XY network of seven spins with a staggered mode

With Pauli matrices X, Y, Z, and no cut-off on the quanta, whose energy is the unit,
H = h + a†a + gV(a + a†), g = 0.3,
h = 0.25(Z₁ + Z₂ + Z₃ + Z₄ + Z₅ + Z₆ + Z₇) + X₁X₂ + Y₁Y₂ + X₂X₃ + Y₂Y₃ + X₃X₄ + Y₃Y₄ + X₃X₅ + Y₃Y₅ + X₄X₅ + Y₄Y₅ + X₅X₆ + Y₅Y₆ + X₅X₇ + Y₅Y₇,
V = Z₁ − Z₂ + Z₃ − Z₄ − Z₅ + Z₆ + Z₇.
Enclose the lowest energy E.

Bounds are rounded outwards (lower ones down, upper ones up). Gaps come from the printed numbers.

h has the lowest level −7.61798. With |A|² = A†A, dropping |a + gV|² leaves h − 0.09V² ≥ −9.206, where
V² = 7 − 2(Z₁Z₂ − Z₁Z₃ + Z₁Z₄ + Z₁Z₅ − Z₁Z₆ − Z₁Z₇ + Z₂Z₃ − Z₂Z₄ − Z₂Z₅ + Z₂Z₆ + Z₂Z₇ + Z₃Z₄ + Z₃Z₅ − Z₃Z₆ − Z₃Z₇ − Z₄Z₅ + Z₄Z₆ + Z₄Z₇ + Z₅Z₆ + Z₅Z₇ − Z₆Z₇).
The bound ignores the commutators
C = [h, V] = 4i(X₁Y₂ − Y₁X₂ − X₂Y₃ + Y₂X₃ + X₃Y₄ − Y₃X₄ + X₃Y₅ − Y₃X₅ − X₅Y₆ + Y₅X₆ − X₅Y₇ + Y₅X₇),
D = [V, C] = −16(X₁X₂ + Y₁Y₂ + X₂X₃ + Y₂Y₃ + X₃X₄ + Y₃Y₄ + X₃X₅ + Y₃Y₅ + X₅X₆ + Y₅Y₆ + X₅X₇ + Y₅Y₇),
C†C = 192 − 32(Z₁Z₂ − X₁X₃ − Y₁Y₃ + Z₂Z₃ − X₂X₄ − Y₂Y₄ − X₂X₅ − Y₂Y₅ + Z₃Z₄ + Z₃Z₅ − X₃X₆ − Y₃Y₆ − X₃X₇ − Y₃Y₇ − X₄X₅ − Y₄Y₅ + Z₅Z₆ + Z₅Z₇ − X₆X₇ − Y₆Y₇) + 32(X₁Y₂X₃Y₄ − X₁Y₂Y₃X₄ − Y₁X₂X₃Y₄ + Y₁X₂Y₃X₄ + X₁Y₂X₃Y₅ − X₁Y₂Y₃X₅ − Y₁X₂X₃Y₅ + Y₁X₂Y₃X₅ − X₁Y₂X₅Y₆ + X₁Y₂Y₅X₆ + Y₁X₂X₅Y₆ − Y₁X₂Y₅X₆ − X₁Y₂X₅Y₇ + X₁Y₂Y₅X₇ + Y₁X₂X₅Y₇ − Y₁X₂Y₅X₇ + X₂Y₃X₅Y₆ − X₂Y₃Y₅X₆ − Y₂X₃X₅Y₆ + Y₂X₃Y₅X₆ + X₂Y₃X₅Y₇ − X₂Y₃Y₅X₇ − Y₂X₃X₅Y₇ + Y₂X₃Y₅X₇ − X₃Y₄X₅Y₆ + X₃Y₄Y₅X₆ + Y₃X₄X₅Y₆ − Y₃X₄Y₅X₆ − X₃Y₄X₅Y₇ + X₃Y₄Y₅X₇ + Y₃X₄X₅Y₇ − Y₃X₄Y₅X₇).

Eigenstates have ⟨[H, Va]⟩ = ⟨(C − V)a − gV²⟩ = 0. Adding cg times this and its adjoint turns the square into |a + g(1 − c)V − gcC|², and leaves h − g²[(1 + c²)V² − c(1 − c)D + c²C†C]. Its lowest level, a lower bound on E for any c, is at least −8.951 at c = 0.03, −8.822 at 0.05, −8.647 at 0.1, −8.709 at 0.15 and −9.081 at 0.2 (near the best of eleven values tried, 60 ms in all). For c = 0.1 the operator is
h − 0.0909V² + 0.0081D − 0.0009C†C.

The adiabatic bound works with the coordinate q = (a + a†)/2 instead. The zero-point energy of an oscillator of frequency κ gives a†a ≥ (1 − κ²)q² − (1 − κ)/2, and what is left can be minimized at each q. The lowest level of h + 0.6qV is concave in q, so it lies above its chords, and its slope is at most 4.2 in size. At q = −2.8, −2.4, …, 2.8 it is at least −14.312, −12.939, −11.632, −10.41, −9.301, −8.341, −7.601, −7.618, −8.083, −8.841, −9.801, −10.91, −12.132, −13.439, −14.812. With κ = 0.15 the worst piece is −6.474 − 2.7725q + 0.9775q² − 0.425, at q ≈ 1.418, so E ≥ −8.865. A finer grid gives −8.850 at κ = 0.1, and a coherent state at q = 1.4 gives E ≤ −8.379.

Ritz gives −7.956 with 1 quantum, −8.165 with 2, −8.389 with 4 and −8.4834 with 8. From below, E ≥ x if every 128×128 pivot Fₙ = h + n − x − (n + 1)g²VFₙ₊₁⁻¹V is positive, where a completed square shows Fₙ ≥ n/2 for large n. With that and Ritz at 30 quanta, E is in [−8.4864990, −8.4864989] (0.6 s). Relative to the shift from h's level (≈ 0.869) the gaps are 83% (square), 18% (commutator) and 42% (adiabatic).

uncertified means | h | V² | D | C†C
lowest level at c = 0 | −7.07 | 23.76 | 107.95 | 299.96
at c = 0.1 | −6.85 | 25.84 | 103.48 | 316.66
Ritz state, with ⟨a†a⟩ ≈ 1.7 | −6.55 | 27.03 | 98.88 | 361.42

As g varies, with the lower bounds on the left:
g | square | commutator (c) | adiabatic (κ) | E | coherent state
0.075 | −7.692 | −7.654 (0.1) | −7.728 (0.88) | [−7.640, −7.639] | −7.625
0.15 | −7.929 | −7.775 (0.1) | −7.902 (0.65) | [−7.718, −7.717] | −7.660
0.225 | −8.388 | −8.043 (0.1) | −8.197 (0.35) | [−7.916, −7.915] | −7.804
0.3 | −9.206 | −8.647 (0.1) | −8.850 (0.1) | [−8.487, −8.486] | −8.379
0.45 | −12.786 | −12.280 (0.05) | −12.611 (0.05) | [−12.154, −12.153] | −12.114
0.6 | −19.458 | −19.110 (0.05) | −19.532 (0) | [−19.046, −19.045] | −19.026